A trapped atom with Weyl spin–orbit coupling

A spin-½ particle in three continuum dimensions has H = ½p² + ½r² + 2σ·p − 0.2σ·L, with Pauli matrices σ and ħ = m = 1. Enclose E, the lowest level of total angular momentum J = 5/2.

Bounds, including intermediate ones, are rounded outwards (lower ones down, upper ones up). Relative gaps and percentages come from the printed numbers.

The oscillator states (n, ℓ) in this sector have ℓ = 2 or 3, and energy 2n + ℓ + 3/2. On them σ·L = 2 and −4. The term in σ·p joins (n, 2) to (n, 3), with the squared element 4(n + 7/2), and (n, 3) to (n + 1, 2), with 4(n + 1). The sector is a chain with energies aᵢ and bonds bᵢ from i to i + 1:
i | n, ℓ | aᵢ | bᵢ²
0 | 0, 2 | 3.1 | 14
1 | 0, 3 | 5.3 | 4
2 | 1, 2 | 5.1 | 18
3 | 1, 3 | 7.3 | 8
4 | 2, 2 | 7.1 | 22
5 | 2, 3 | 9.3 | 12
6 | 3, 2 | 9.1 | 26
7 | 3, 3 | 11.3 | 16
8 | 4, 2 | 11.1 | 30
9 | 4, 3 | 13.3 | 20
10 | 5, 2 | 13.1 | 34
11 | 5, 3 | 15.3 | 24
12 | 6, 2 | 15.1 | 38
13 | 6, 3 | 17.3 | 28

Cutting the chain gives upper bounds. For lower bounds, Cauchy–Schwarz trades each bond b of the tail for shifts −w and −b²/w of its two sites. If the tail then stays above ε, there are at most as many levels below ε as negative pivots dᵢ = aᵢ − ε − bᵢ²/dᵢ₊₁.

Keep 6 sites, with w alternating between 2 and 2.7 from b₅ on. Site 6 becomes 9.1 − 2.7 − 12/2 ≥ 0.400, and site 7 becomes 11.3 − 2 − 26/2.7 ≥ −0.330. Every two sites these rise by 0 and 0.52. At ε = −0.373:
  d₅ = 9.673 − 2 ≈ 7.673
  d₄ = 7.473 − 22/7.673 ≈ 4.606
  d₃ = 7.673 − 8/4.606 ≈ 5.936
  d₂ = 5.473 − 18/5.936 ≈ 2.4407
  d₁ = 5.673 − 4/2.4407 ≈ 4.0341
  d₀ = 3.473 − 14/4.0341 ≈ 0.0026
With no negative pivots, E ≥ −0.373. The plain cut at ε = −0.352 has
  d₅ = 9.652
  d₄ = 7.452 − 22/9.652 ≈ 5.1727
  d₃ = 7.652 − 8/5.1727 ≈ 6.1054
  d₂ = 5.452 − 18/6.1054 ≈ 2.5038
  d₁ = 5.652 − 4/2.5038 ≈ 4.0544
  d₀ = 3.452 − 14/4.0544 ≈ −0.0010
With one negative pivot, E ≤ −0.352.

Keep 12 sites, with w alternating between 2 and 2.5 from b₁₁ on. Site 12 becomes 15.1 − 2.5 − 24/2 ≥ 0.6000000, and site 13 becomes 17.3 − 2 − 38/2.5 ≥ 0.1000000. Every two sites these rise by 0 and 0.40. At ε = −0.3687533:
  d₁₁ = 15.6687533 − 2 ≈ 13.6687533
  d₁₀ = 13.4687533 − 34/13.6687533 ≈ 10.981328203
  d₉ = 13.6687533 − 20/10.981328203 ≈ 11.847479987
  d₈ = 11.4687533 − 30/11.847479987 ≈ 8.936569238
  d₇ = 11.6687533 − 16/8.936569238 ≈ 9.878357056
  d₆ = 9.4687533 − 26/9.878357056 ≈ 6.836736675
  d₅ = 9.6687533 − 12/6.836736675 ≈ 7.913529928
  d₄ = 7.4687533 − 22/7.913529928 ≈ 4.688704422
  d₃ = 7.6687533 − 8/4.688704422 ≈ 5.962525037
  d₂ = 5.4687533 − 18/5.962525037 ≈ 2.449898052
  d₁ = 5.6687533 − 4/2.449898052 ≈ 4.036032299
  d₀ = 3.4687533 − 14/4.036032299 ≈ 0.000000088
With no negative pivots, E ≥ −0.3687533. The plain cut at ε = −0.3687513 has
  d₁₁ = 15.6687513
  d₁₀ = 13.4687513 − 34/15.6687513 ≈ 11.2988273
  d₉ = 13.6687513 − 20/11.2988273 ≈ 11.8986561
  d₈ = 11.4687513 − 30/11.8986561 ≈ 8.94745816
  d₇ = 11.6687513 − 16/8.94745816 ≈ 9.88053394
  d₆ = 9.4687513 − 26/9.88053394 ≈ 6.83731456
  d₅ = 9.6687513 − 12/6.83731456 ≈ 7.91367628
  d₄ = 7.4687513 − 22/7.91367628 ≈ 4.68875383
  d₃ = 7.6687513 − 8/4.68875383 ≈ 5.96254102
  d₂ = 5.4687513 − 18/5.96254102 ≈ 2.44990414
  d₁ = 5.6687513 − 4/2.44990414 ≈ 4.03603436
  d₀ = 3.4687513 − 14/4.03603436 ≈ −0.00000014
With one negative pivot, E ≤ −0.3687513.

In exact arithmetic, with gaps relative to the oscillator energy 1:
sites | first w | lower | upper | relative gap | seconds
1 | 3.7 | −0.7 | 3.2 | 3.9 | 0.03
2 | 2 | −0.55 | 0.31 | 0.86 | 0.04
3 | 3.2 | −0.42 | 0.00 | 0.42 | 0.04
4 | 2 | −0.41 | −0.24 | 0.17 | 0.04
5 | 2.9 | −0.374 | −0.310 | 0.064 | 0.04
6 | 2 | −0.373 | −0.352 | 0.021 | 0.04
8 | 2 | −0.3690 | −0.3675 | 0.0015 | 0.04
10 | 2 | −0.368761 | −0.368696 | 6.5e-5 | 0.04
12 | 2 | −0.3687533 | −0.3687513 | 2.0e-6 | 0.05
15 | 2.4 | −0.3687530865 | −0.3687530804 | 6.1e-9 | 0.04

The eigenstate's weights on sites 0 to 11 are about 0.34752, 0.29868, 0.19905, 0.10078, 0.03667, 0.01288, 0.00331, 8.8e-4, 1.8e-4, 3.8e-5, 6.2e-6 and 1.1e-6 (uncertified). Second-order perturbation theory from site 0 gives 3.1 − 14/2.2 ≈ −3.264, which is below the best lower bound by 290% of 1.

The lowest level at four values of J:
J | without σ·p | lower | upper
1/2 | 1.5 | −1.13965 | −1.13964
3/2 | 2.3 | −0.80187 | −0.80186
5/2 | 3.1 | −0.36876 | −0.36875
7/2 | 3.9 | 0.12512 | 0.12513
Of these, J = 1/2 is the lowest.